Frustrating spins 1/2 on a 7-site fragment of the face-centred cubic lattice

All 7 sites have spin s = 1/2. H = Σ J Sᵢ·Sⱼ over 10 bonds:
J = 1 on 1–2, 2–4, 3–4, 3–5, 3–7, 4–6, 5–6, 6–7
J = x on 3–6, 4–7
As x rises from 0, bound the first point x* at which the ground state's total spin changes.

Bounds are rounded outwards (lower ones down, upper ones up), and the intercepts and slopes of the states' lines are rounded up.

Write H = A + xB. For x ≤ 0, Lieb–Mattis applies to the sublattices {1,4,5,7} and {2,3,6}, of spins 4×1/2 = 2 and 3×1/2 = 3/2, so S = 1/2. Let E be the lowest energy with S = 1/2, and F that of the other 3 sectors. Certified diagonalization (<0.1 s) gives, at x = 0:
S | multiplets | energy ≥ | slope ⟨B⟩ ≤
1/2 | 14 | −3.393 | 0.484
3/2 | 14 | −2.295 | 0.467
5/2 | 6 | −0.631 | 0.478
7/2 | 1 | 1.999 | 0.501

Split B into solvable pieces:
  S₃·S₆ ≥ −(1/2)×(1/2 + 1) = −0.75
  S₄·S₇ ≥ −(1/2)×(1/2 + 1) = −0.75
So B ≥ −0.75 − 0.75 = −1.5. By Weyl, F ≥ −2.295 − 1.5x while E's state at x = 0 gives E ≤ −3.392 + 0.484x, so x* ≥ 1.097/1.984 ≥ 0.552.

E and F are concave, so they lie above their chords and below their states' lines ⟨A⟩ + x⟨B⟩. The spin holds while one of E's lines is under F's chords, and has changed once one of F's lines is under E's chords.
x = 2: E ≥ −3.823 with line −0.877 − 1.472x, and F ≥ −2.907 (S = 3/2) with line −0.153 − 1.376x.
  [0, 2] is safe: at worst, where two of E's lines meet at 2.515/1.956, −2.769 < −2.689.

So S = 1/2 for every x up to 2, and x* is larger, if it exists. Classical spins start to cant near 1.00. Further diagonalization finds a ground state with S = 1/2 at x = 3, 5 and 10.